Free energy of the spin-½ Ising antiferromagnet in a tilted field on the simple cubic lattice with two types of bond at T = 4

The infinite simple cubic lattice has sites A and B in each cell (x,y,z). With a bare letter meaning cell 0, the bonds of type 1 are the translates of A–B, A–B(1,0,0), A–B(0,1,0), A–B(1,0,−1) and A–B(0,1,−1); those of type 2 are the translates of A–B(1,1,−1). Each site has Pauli matrices X, Y, Z, and H is the sum of ZᵢZⱼ over bonds of type 1, 2 ZᵢZⱼ over bonds of type 2 and −2 Xᵢ − 2 Zᵢ over sites. Bound f = −T ln tr e^(−H/T) per site.

Bounds are rounded outwards (lower ones down, upper ones up). Gaps and their scale Δ come from the printed numbers, and Δ is rounded up.

Cover the lattice with copies of a tile of N sites. The product of their Gibbs states gives Nf ≤ −T ln tr e^(−H_tile/T) + ⟨cut bonds⟩ (Gibbs–Bogoliubov). For a lower bound, put bonds related by H's symmetries in one class, and divide each coupling in the tile by the share of its class that the tiles keep. H is then the mean of that tiling's symmetric images, and as f is concave in H, Nf is at least the scaled tile's free energy.

The tile 1 = B, 2 = A(−1,−1,1) has these levels.
on ↑↑, ↑↓, ↓↑, ↓↓, [−2, −2, −2, 0; −2, −2, 0, −2; −2, 0, −2, −2; 0, −2, −2, 6] gives −5.208, −2, 0.220, 6.988
With them unrounded, the trace is e^(1.301938) + e^(1/2) + e^(−0.05496) + e^(−1.7470) ≈ 6.4460, and the cut bonds add 0.3606, so f ≤ −3.5466. It lacks a class of bond, and so gives no lower bound.

The tile 1 = B(1,0,−1), 2 = A(0,−1,0), 3 = B, 4 = A(−1,−1,1), repeated by (1,0,0), (0,1,0) and (0,0,2), has these levels.
−10.425, −7.912, −6.719, −5.158, −4.900, −3.605, −1.993, −1.438, 0.696, 1.348, 1.430, 4.765, 5.106, 6.950, 7.079, 14.777
With them unrounded, the trace is e^(2.61) + e^(1.98) + e^(1.68) + e^(1.29) + e^(1.23) + … ≈ 41.93, and the cut bonds add 0.585, so f ≤ −3.5897.

These are the bounds from the tiles found to keep the most squared coupling, with times that leave out that search.
N | bonds kept | f ≥ | f ≤ | time
2 | 1 of 6 | – | −3.5466 | 0.01 s
4 | 3 of 12 | – | −3.5897 | 0.01 s
6 | 6 of 18 | −4.9237 | −3.6285 | 0.03 s
8 | 9 of 24 | −4.7857 | −3.6498 | 0.08 s
10 | 12 of 30 | −4.6711 | −3.6574 | 2 s

Now order the sites by z, then y, then x, then letter. Give each a shield, a few earlier sites, and let h be its bonds to earlier sites plus its field. By strong subadditivity, f is at least the mean over sites of ⟨h⟩ − T[S(site and shield) − S(shield)]. Each term alone is at least −T ln λmax(R), where R is e^(−h/T) traced over the site.
A has the earlier neighbours B(1,1,−1), B(0,1,−1), B(1,0,−1), and R has eigenvalues 2.255 (×2), 2.521 (×3), 3.386 (×2), 5.066. Its shield then grows by A(−1,0,0).
B has the earlier neighbours A, A(−1,0,0), A(0,−1,0), and R has eigenvalues 2.321 (×4), 2.869 (×3), 4.103. Its shield then grows by B(−1,0,0).
So −2 ln(5.066 × 4.103) gives f ≥ −6.07. The Markov entropy decomposition instead minimizes that mean over density matrices that agree wherever their images under H's symmetries overlap, with shields grown to k sites. Its gap to the best tiling's f ≤ −3.6574 is given relative to Δ = 1.49, the most that the best lower bound lets f lie below −T ln 2.
k | unknown averages | f ≥ | gap/Δ | time
3 | 137 | −4.5101 | 57% | 0.2 s
4 | 805 | −4.2615 | 41% | 5 s

These are some uncertified averages in the density matrices that attain those bounds, with a dash where none of them holds the sites.
average | k = 3 | k = 4
⟨ZZ⟩ on A, B | −0.596 | −0.556
⟨ZZ⟩ on A, B(1,0,0) | −0.596 | −0.545
⟨ZZ⟩ on A, B(1,1,−1) | −0.600 | −0.582
⟨X⟩ on A | 0.282 | 0.319
⟨Z⟩ on A | 0.096 | 0.089
⟨ZZ⟩ on A, A(−1,0,0) | 0.918 | 0.570
⟨ZZ⟩ on B(1,1,−1), A(−1,0,0) | – | −0.777
⟨ZZ⟩ on B(0,1,−1), B(1,0,−1) | 0.919 | 0.898
⟨ZZ⟩ on B(1,0,−1), A(−1,0,0) | – | −0.586

With translations as the only lattice symmetry, k = 3 gives −4.5230. For comparison, the high-temperature series −T ln 2 − (25/4)T⁻¹ + 14T⁻² − (1747/24)T⁻³ is no bound. It is set beside the bounds on f here.
T | k = 3 ≥ | tiles ≤ | series
16 | −11.669 | −11.380 | −11.444
8 | −6.595 | −6.065 | −6.250
4 | −4.511 | −3.657 | −4.597
2 | −3.901 | −2.756 | −10.110
1 | −3.816 | −2.516 | −65.735